The 4fσ level of FN¹⁵⁺ at R = 2 bohr

An electron in ℝ³ has H = −½Δ − 9/r_A − 7/r_B in atomic units, with A and B fixed 2 apart. In ξ = (r_A+r_B)/2 and η = (r_B−r_A)/2, 4fσ has axial angular momentum m = 0, no node in ξ and 3 nodes in η. We enclose the 4fσ eigenvalue E.

Bounds are rounded outwards (lower ones down, upper ones up). Gaps and percentages come from the printed numbers, unless stated otherwise.

At R = 0 the level is the 4f state of charge 16, at −8. 1sσ, 2pσ, 3dσ and 4fσ never cross, so at large R they end at −81/2 (n = 1 on A), −49/2 (n = 1 on B), −81/8 (n = 2 on A) and −49/8 (n = 2 on B), 4fσ with parabolic numbers n₁ = 0, n₂ = 1. The multipole series −49/8 − 9/R − 27/(7R²) − 54/(49R³) estimates −11.73, without proof.

With E = −(1/2)p², 2r_Ar_B(H−E) splits into
X = −∂(ξ²−1)∂ + p²(ξ²−1) − 32ξ on ξ > 1 and Y = −∂(1−η²)∂ + p²(1−η²) − 4η on |η| < 1.
Let α be X's lowest eigenvalue, and β Y's fourth. Both grow with p, and they cancel at the p of 4fσ. So any p and λ with α ≥ λ ≥ −β prove E ≥ −(1/2)p², and the reverse inequalities prove the reverse.

For a lower bound take p = 4.83 and λ = −25.05, and put ν = 32/2p = 1600/483 and x = 9.66(ξ−1). Expand in Laguerre functions, f = e^(−x/2) Σ cₖLₖ(x). X is the diagonal 19.32(k+1/2) − ν(ν−1) − 32, plus D†D with D = x d/dx + x/2 − 1117/483. D†D is a sum of squares that link neighbouring k. Dropping the squares that reach k ≥ 2 can only lower X + 25.05. It leaves a diagonal tail ≥ 33.6 and this form, exact in the proof and rounded here:
−4.951c₀² + 14.37c₁² + (2.313c₀ + c₁)².
Gaussian elimination, here and below on the exact form, gives the pivots 0.397 (c₀), 1.91 (c₁). Each negative one counts an eigenvalue under λ, and with no negative pivot, α ≥ −25.05.

On series Σ (2l+1)uₗPₗ(η) of Legendre polynomials, Y − 25.05 has the form Σ [(2l+1)(l²+l−29.05)uₗ² + 4(l+1)(uₗ−uₗ₊₁)² + 23.3289(l+1)(l+2)(uₗ−uₗ₊₂)²/(2l+3)]. Dropping the squares that reach l ≥ 9 leaves a tail ≥ 60.95 and this symmetric 9×9 band matrix:
l | diagonal | to l+1 | to l+2 | pivot
0 | −9.497 | −4 | −15.55 | −9.50
1 | −41.16 | −8 | −27.99 | −39.5
2 | −39.71 | −12 | −39.99 | −14.2
3 | −11.51 | −16 | −51.84 | 16.8
4 | 58.17 | −20 | −63.62 | 158
5 | 181.7 | −24 | −75.37 | 17.7
6 | 371.1 | −28 | −87.09 | 335
7 | 539.6 | −32 | – | 196
8 | 849.2 | – | – | 812
With 3 negative pivots, β ≥ 25.05 and E ≥ −(1/2)(4.83)² ≥ −11.67.

For an upper bound keep every square, but set the coefficients with k ≥ 2 or l ≥ 9 to zero, which can only raise α and β. At p = 4.8, λ = −25 and ν = 10/3, X + 25 gives
−5.178c₀² + 14.02c₁² + (2.333c₀ + c₁)² + (1.333c₁)²,
which is about −1.7 at (c₀, c₁) = (6, −1), so α < −25. Y − 25 gives Σ [(2l+1)(l²+l−29)uₗ² + 4(l+1)(uₗ−uₗ₊₁)² + 23.04(l+1)(l+2)(uₗ−uₗ₊₂)²/(2l+3)]:
l | diagonal | to l+1 | to l+2 | pivot
0 | −9.64 | −4 | −15.36 | −9.64
1 | −41.35 | −8 | −27.65 | −39.7
2 | −40.14 | −12 | −39.50 | −15.6
3 | −12.15 | −16 | −51.2 | 14.7
4 | 57.33 | −20 | −62.84 | 148
5 | 180.6 | −24 | −74.44 | −0.731
6 | 369.9 | −28 | −86.02 | 670
7 | 637.0 | −32 | – | 4650
8 | 994.2 | – | – | 977
With 4 negative pivots, β < 25 and E < −11.52.

Keeping N Laguerre and L Legendre terms, and tuning p, gives these bounds on E. The spreads are the distances between the two bounds on α, and on β, at the true p.
N | L | α spread | β spread | lower | upper | gap/(−E) | time
0 | 0 | – | – | −74.5 | none | – | 6 ms
2 | 5 | 0.04 | 5 | −13.7 | −10.8 | 25% | 8 ms
2 | 7 | 0.04 | 0.7 | −11.96 | −11.55 | 3.5% | 8 ms
2 | 9 | 0.04 | 0.01 | −11.615 | −11.588 | 0.23% | 8 ms
3 | 11 | 1×10⁻⁵ | 6×10⁻⁵ | −11.590528 | −11.590486 | 0.00036% | 8 ms
4 | 13 | 1×10⁻⁸ | 2×10⁻⁷ | −11.590489236 | −11.590489143 | 8.0×10⁻⁷% | 9 ms
The first row, with no squares, solves 2p + 16/p − 256/p² = 24. With long cuts but one whole group of squares omitted, the bound is −52.0 without p²(1−η²) (349% too low), −14.8 without 4(1−η) (28% too low) and −13.9 without D†D (20% too low). The estimate −11.73 was 1.2% too low.

Uncertified, the eigenfunctions of X and Y for 4fσ have ⟨ξ⟩ = 1.137, ⟨ξ²⟩ = 1.310, ⟨η⟩ = −0.321 and ⟨η²⟩ = 0.402. So ⟨1/r_A⟩ = (1.137 − 0.321)/(1.310 − 0.402) = 0.899, ⟨1/r_B⟩ = (1.137 + 0.321)/(1.310 − 0.402) = 1.61. Their unrounded values give ⟨−½Δ⟩ = 7.74 and, by the virial theorem, dE/dR = 1.9.

Changing the number of η nodes from 3, cuts that reach a gap of 0.01% before rounding give:
level | ξ, η nodes | p | N | L | E
1sσ | 0, 0 | 9.4 | 2 | 12 | [−44.003, −44.000]
2pσ | 0, 1 | 7.6 | 2 | 11 | [−29.006, −29.004]
3dσ | 0, 2 | 5.4 | 3 | 10 | [−14.416, −14.414]
4fσ | 0, 3 | 4.8 | 3 | 10 | [−11.591, −11.590]
5gσ | 0, 4 | 3.9 | 4 | 10 | [−7.6730, −7.6724]